Lower bounds from smaller clusters, for charges (+2, +2, −1, −3) of masses (3, 1.5, 1, 1) in a plane

Four point charges move in a continuous plane, with H = Σ pᵢ²/2mᵢ + Σᵢ<ⱼ qᵢqⱼ/rᵢⱼ and ħ = 1. Particles 1 to 4 have charges +2, +2, −1, −3 and masses 3, 1.5, 1, 1. E is the bottom of the spectrum, at zero total momentum. Labels such as 13 name groups of particles. Bound E by splitting H.

Bounds are rounded outwards (lower ones down, upper ones up), with each ν in the sums over pairs rounded down. Gaps, and percentages of them, come from the printed numbers.

If H is split into pieces, E is at least the sum of their ground energies. An attraction −g/r with kinetic energy νk²/2, where the momentum k is conjugate to the separation, has the ground energy −2g²/ν. An isolated pair has ν = 1/mᵢ + 1/mⱼ:
attracting pairs | g | ν | energy alone
13 | 2 | 4/3 | −6
14 | 6 | 4/3 | −54
23 | 2 | 5/3 | −4.8
24 | 6 | 5/3 | −43.2

Drop the repulsions (12, 34) and divide each particle's kinetic energy equally among its attractions. Rounded down, the pairs get ν₁₃ = ν₁₄ = 2/3; ν₂₃ = ν₂₄ = 5/6, so E ≥ −2[4/(2/3) + 36/(2/3) + 4/(5/6) + 36/(5/6)] = −216.00. Better, particle 1 gives all to 14; 2 gives all to 24; 3 gives 0.5 to 13 and 0.5 to 23; 4 gives 0.67 to 14 and 0.33 to 24. Then ν₁₃ = ν₂₃ = 0.5; ν₁₄ = 1.003; ν₂₄ = 0.9966, and E ≥ −2[2 × 4/0.5 + 36/1.003 + 36/0.9966] ≥ −176.04.

At zero total momentum p₁ can be eliminated, and any combination Σcₙpₙ with cⱼ − cᵢ = 1 (and c₁ = 0) is conjugate to the separation of i and j. A semidefinite program picks
k₁₃ = 0.16p₂ + p₃ + 0.09p₄, ν₁₃ = 0.724
k₁₄ = 0.53p₂ + 0.32p₃ + p₄, ν₁₄ = 1.163
k₂₃ = −0.24p₂ + 0.76p₃ − 0.05p₄, ν₂₃ = 0.759
k₂₄ = −0.66p₂ − 0.17p₃ + 0.34p₄, ν₂₄ = 1.375
To three decimals, Σνk² is 0.988p₂² + 1.321p₃² + 1.33p₄² + 0.658p₂·p₃ + 0.655p₂·p₄ + 0.658p₃·p₄, and twice the kinetic energy is p₂² + 1.333p₃² + 1.333p₄² + 0.667p₂·p₃ + 0.667p₂·p₄ + 0.667p₃·p₄. Unrounded, the latter minus the former is positive semidefinite. So E ≥ −2[4/0.724 + 36/1.163 + 4/0.759 + 36/1.375] ≥ −135.87.

A triple can also keep part of a repulsion. Each takes a positive part of the kinetic form, which fixes its three ν (rounded here, with their shares of the isolated values; the rest of each is spent in triples that lack that pair). Its energy is at least inf (hφ)/φ for its Hamiltonian h and any φ > 0 (Barta). Here log φ is a polynomial of 255 terms in compactified distances, and Bernstein expansions verify the infimum. With optimized shares:
134: potential −2/r₁₃ − 0.96/r₁₄ + 1.68/r₃₄, with ν₁₃ = 0.8119 (61%), ν₁₄ = 0.2087 (16%), ν₃₄ = 0.4746 (24%). Its pair 13 alone would have −9.853, and the triple is above −9.998.
234: potential −2/r₂₃ − 0.84/r₂₄ + 1.32/r₃₄, with ν₂₃ = 1.0579 (63%), ν₂₄ = 0.2650 (16%), ν₃₄ = 0.4227 (21%). Its pair 23 alone would have −7.562, and the triple is above −7.741.
124: potential −5.04/r₁₄ − 5.16/r₂₄ + 4/r₁₂, with ν₁₄ = 1.122 (84%), ν₂₄ = 1.391 (83%), ν₁₂ = 0.614 (61%). Its pair 14 alone would have −45.28, and the triple is above −55.646.
No attraction goes to 123. So E ≥ −9.998 − 7.741 − 55.646 ≥ −73.39.

From above, 200 correlated Gaussians give E ≤ −70.23, in ball arithmetic. Relative to that energy:
pieces | E ≥ | gap | seconds
pairs, equal shares | −216.00 | 208% | –
pairs, tuned shares | −176.04 | 151% | –
pairs, mixed momenta | −135.87 | 93% | 0.04
triples | −73.39 | 4.5% | 150
Thus −73.39 ≤ E ≤ −70.23, from the row for triples. Triples close 95% of the gap that pairs leave.

The rest is uncertified. The triples' own trial energies add up to −72.61, so up to about 25% of their gap comes from bounding them, and the rest from the splitting. With the repulsions dropped, the best triples would give about −130. In the Gaussian state the repulsion is 27.8 (12) and 9.63 (34), or 57% of the pairs' gap of 65.64. Each triple's mean in that state exceeds its bound. The last column is the loss, relative to |E|, of the best splitting without that triple and its copies.
triple | mean | excess, over all copies | loss without it
134 | −8.884 | 1.114 | 5.5%
234 | −6.588 | 1.153 | 4.8%
124 | −54.763 | 0.883 | 56%

The relaxations' optimal ⟨1/r⟩, beside the Gaussian state's:
pairs | coupling | pairs' optimum | triples' optimum | Gaussians
12 | +4 | dropped | 6.5 | 6.95
13 | −2 | 11.0 | 5.2 | 3.62
14 | −6 | 20.6 | 16 | 16.1
23 | −2 | 10.5 | 5.2 | 3.73
24 | −6 | 17.5 | 11 | 11.1
34 | +3 | dropped | 3.4 | 3.21